Three polarized electrons on a sphere around a monopole

Three polarized electrons move on a continuous sphere of radius R = 8 bohr, pierced evenly by nine flux quanta (all Landau levels, no Zeeman term). In units of R and ħ²/mR², and with kinetic momenta π, H = Σ½πᵢ² + ΣV over three pairs, with V = 8/r along the chord r. E is the lowest level with L = 11/2.

Bounds are rounded outwards (lower ones down, upper ones up). Gaps come from the printed numbers.

Shells l = 9/2, 11/2, 13/2, 15/2, … have energies 2.25, 7.75, 14.25, 21.75, … This symmetry first occurs in the configuration (9/2)³, and has 1, 5, 5, 4, 2, 10, 4, … multiplets at kinetic energies 6.75, 12.25, 17.75, 18.75, 23.25, 24.25, 26.25, … So r ≤ 2 gives E ≥ 6.75 + 3 × 4 = 18.75.

In Legendre polynomials 1/r = ΣPₖ and r = 4/3 − (4/5)P₁ − (4/21)P₂ − (4/45)P₃ − (4/77)P₄ − … By exchange symmetry and angular momentum J, that state and the first of some other symmetries have these numbers of pairs.
pair | J | ⟨1/r⟩ = ⟨P₀⟩ + ⟨P₁⟩ + … | ⟨r⟩ | L = 11/2 | L = 13/2 | L = 7/2 | L = 15/2
(9/2)², antisymmetric | 2 | 1 − 87/121 + 43/121 − 161/1573 + 3/1573 + … = 1932/3553 | 1.8495 | 17/33 | 10/11 | 52/33 | 0
(9/2)², antisymmetric | 4 | 1 − 59/121 + 1/121 + 2429/20449 − 1051/20449 + … ≈ 0.59232 | 1.7138 | 170/143 | 27/143 | 60/143 | 57/143
(9/2)², antisymmetric | 6 | 1 − 15/121 − 32/121 + 1120/20449 + 984/20449 + … ≈ 0.70436 | 1.4758 | 56/165 | 17/22 | 1/165 | 21/11
(9/2)², antisymmetric | 8 | 1 + 45/121 − 12/121 − 2940/20449 − 1116/20449 + … ≈ 1.0634 | 1.0707 | 684/715 | 323/286 | 714/715 | 9/13
For L = 11/2, first order is 6.75 + 8 × (0.2801 + 0.7042 + 0.2391 + 1.0173), so E ≤ 24.676. Bazley's V ≥ Π(ΠV⁻¹Π)⁻¹Π, with Π projecting on this configuration, puts 1/⟨r⟩ for ⟨1/r⟩, giving 6.75 + 8 × (0.2785 + 0.6937 + 0.2300 + 0.8935) ≈ 23.516, but the untouched levels start at 12.25, so only that much is proved.

Projecting V + c on all products under a kinetic cut leaves the others above cut − 3c. For example 1/(V + 10.8) ≈ 0.0572 − 0.0160P₁ − 0.00922P₂ − 0.00598P₃ − … Against Rayleigh–Ritz there, relative to the Coulomb shift 16.9:
cut | multiplets | c | lower | upper | gap | time
17.75 | 6 | 0 | 17.750 | 23.713 | 35% | 30 ms
24.25 | 17 | 0.2 | 23.594 | 23.623 | 0.17% | 40 ms
30.75 | 36 | 2.3 | 23.6021 | 23.6116 | 0.056% | 0.12 s
40.25 | 74 | 5.5 | 23.6051 | 23.6087 | 0.021% | 0.33 s
56.25 | 161 | 10.8 | 23.6062 | 23.6078 | 0.0095% | 2.2 s
At the last cut c = 0 would give 23.6054. Altogether 23.6062 ≤ E ≤ 23.6078. In the trial state's main configurations, the projected (and trial) state has weight 0.881 (0.880) in (9/2)³, 0.112 (0.112) in (9/2)²(11/2), 0.005 (0.005) in (9/2)(11/2)² and 0.001 (0.001) in (9/2)²(13/2), and its pairs average P₁ ≈ −0.289 (−0.289), P₂ ≈ −0.053 (−0.054) and P₃ ≈ 0.012 (0.012).

The same method encloses those other symmetries' lowest levels.
symmetry | first in | first order | lowest level | against E
L = 13/2 | (9/2)³ | 6.75 + 8 × (0.4943 + 0.1118 + 0.5443 + 1.2010) ≈ 25.561 | [24.3609, 24.3648] | 0.7531 to 0.7586 above
L = 7/2 | (9/2)³ | 6.75 + 8 × (0.8568 + 0.2485 + 0.0043 + 1.0619) ≈ 24.122 | [23.1103, 23.1135] | 0.4927 to 0.4975 below
L = 15/2 | (9/2)³ | 6.75 + 8 × (0.2361 + 1.3447 + 0.7362) ≈ 25.286 | [24.1401, 24.1417] | 0.5323 to 0.5355 above